Local energies of the spin-1 Heisenberg bond-alternating chain with a field along x

Each cell n ∈ ℤ has spins aₙ and bₙ of length 1 (ħ = 1), and

H = Σₙ [aₙ·bₙ + 0.5 bₙ·aₙ₊₁ − aˣₙ − bˣₙ].

Bound the ground-state energy per cell, e, by Barta's inequality with Jastrow functions.

Bounds are rounded outwards (lower ones down, upper ones up). Gaps come from the printed bounds.

No pattern of turns by π about z, repeating every one or two cells, makes all off-diagonal elements negative. So replace each by minus its size, which gives an energy e′ ≤ e. The gaps below include e − e′. The ground state is then nonnegative, so for any ψ > 0, e′ is an average of the local energy Hψ/ψ per cell over configurations, and at least its minimum. For spins of length s and z component m, put ψ = φ Π √binomial(2s, s + m). A step from m to m ± 1 then contributes s ∓ m in place of a square root. A pattern lists the sites in the order a₁, b₁, a₂, … and repeats. In patterns, +, 0 and − are m = 1, 0 and −1.

For φ = 1 the local energy is −0.5 on ++, −3.5 on +0, −6.5 on +−, −2 on +++0, −5 on +0+− and −4.5 on +−00, and a search of all patterns finds nothing lower than −6.5.

For φ = Πₙ u^((aᶻₙ)² + (bᶻₙ)²), lowering aᶻₙ and raising bᶻₙ multiplies φ by u^(−2aᶻₙ + 2bᶻₙ + 2); lowering bᶻₙ and raising aᶻₙ₊₁, by u^(−2bᶻₙ + 2aᶻₙ₊₁ + 2); lowering aᶻₙ, by u^(−2aᶻₙ + 1); lowering bᶻₙ, by u^(−2bᶻₙ + 1) (with the values before the move).

pattern | local energy | at u = 5/4
++ | 1.5 − 2u⁻¹ | −0.1000
+0 | −1.5 − u⁻¹ − u | −3.5500
+− | −1.5 − 3u⁻² − 2u⁻¹ | −5.0200
00 | −2u − 1.5u² | −4.8438
+−00 | −1 − u⁻² − u⁻¹ − u − 0.5u² | −4.4713

Each piece of the local energy depends on at most two consecutive spins, so a configuration is a path through overlapping words, and the lowest is a cycle. The table shows a few, including the lowest from a search of them all, the pattern +−, so e ≥ −5.02.

For φ = Πₙ u^(aᶻₙbᶻₙ) v^(bᶻₙaᶻₙ₊₁), lowering aᶻₙ and raising bᶻₙ multiplies φ by u^(aᶻₙ − bᶻₙ − 1) v^(−bᶻₙ₋₁ + aᶻₙ₊₁); lowering bᶻₙ and raising aᶻₙ₊₁, by u^(−aᶻₙ + bᶻₙ₊₁) v^(bᶻₙ − aᶻₙ₊₁ − 1); lowering aᶻₙ, by u^(−bᶻₙ) v^(−bᶻₙ₋₁); lowering bᶻₙ, by u^(−aᶻₙ) v^(−aᶻₙ₊₁).

pattern | local energy | at u = 11/16, v = 11/13
++ | 1.5 − 2u⁻¹v⁻¹ | −1.9380
+0 | −1 − 0.5(u⁻¹v⁻¹ + u + uv) − v | −3.3403
+− | −1.5 − 2(uv + uv²) − u²v | −4.0479
00 | −2 − u⁻¹ − 0.5v⁻¹ | −4.0455
++−− | 0.5 − u⁻²v − 2u⁻¹v | −3.7517
+−−+ | −0.5 − 2(uv⁻² + uv⁻¹) | −4.0455

With words of four spins, the search finds no cycle below the pattern +−, so e ≥ −4.0479.

A matrix-product state of bond dimension 32 gives e ≤ −2.343. Each row below optimizes one factor for every product of z components of its type and of even degree. Distances count places in the order above. The factors printed above were simplified, so a row of the same type can do better. A gap is the distance to −2.343 as a fraction of |e| ≈ 2.343.

products | factors | e ≥ | gap | some lowest patterns | time
one site | 2 | −4.946 | 111% | 00, −+ | 0.01 s
pairs, distance ≤ 1 | 4 | −4.012 | 71% | +−, 00, −+ | 0.02 s
pairs, distance ≤ 2 | 6 | −3.957 | 69% | +−, 00, −+ | 0.03 s
pairs, distance ≤ 3 | 8 | −3.896 | 66% | +−, 00, −+ | 0.2 s
degree ≤ 4, distance ≤ 1 | 6 | −3.987 | 70% | +−, 00, −+ | 0.03 s
degree ≤ 4, distance ≤ 2 | 16 | −3.883 | 66% | +−, 00, −+ | 0.1 s

So local energies and that state give −3.883 ≤ e ≤ −2.343. The lower bound comes from the optimized factors of the row “degree ≤ 4, distance ≤ 2”, by a separate certificate that is not printed. For comparison, locally translation-invariant density matrices on four spins give e ≥ −2.427 (0.09 s), a gap of 0.084, which is 18 times narrower than the 1.540 of local energies. Altogether, with those density matrices, −2.427 ≤ e ≤ −2.343.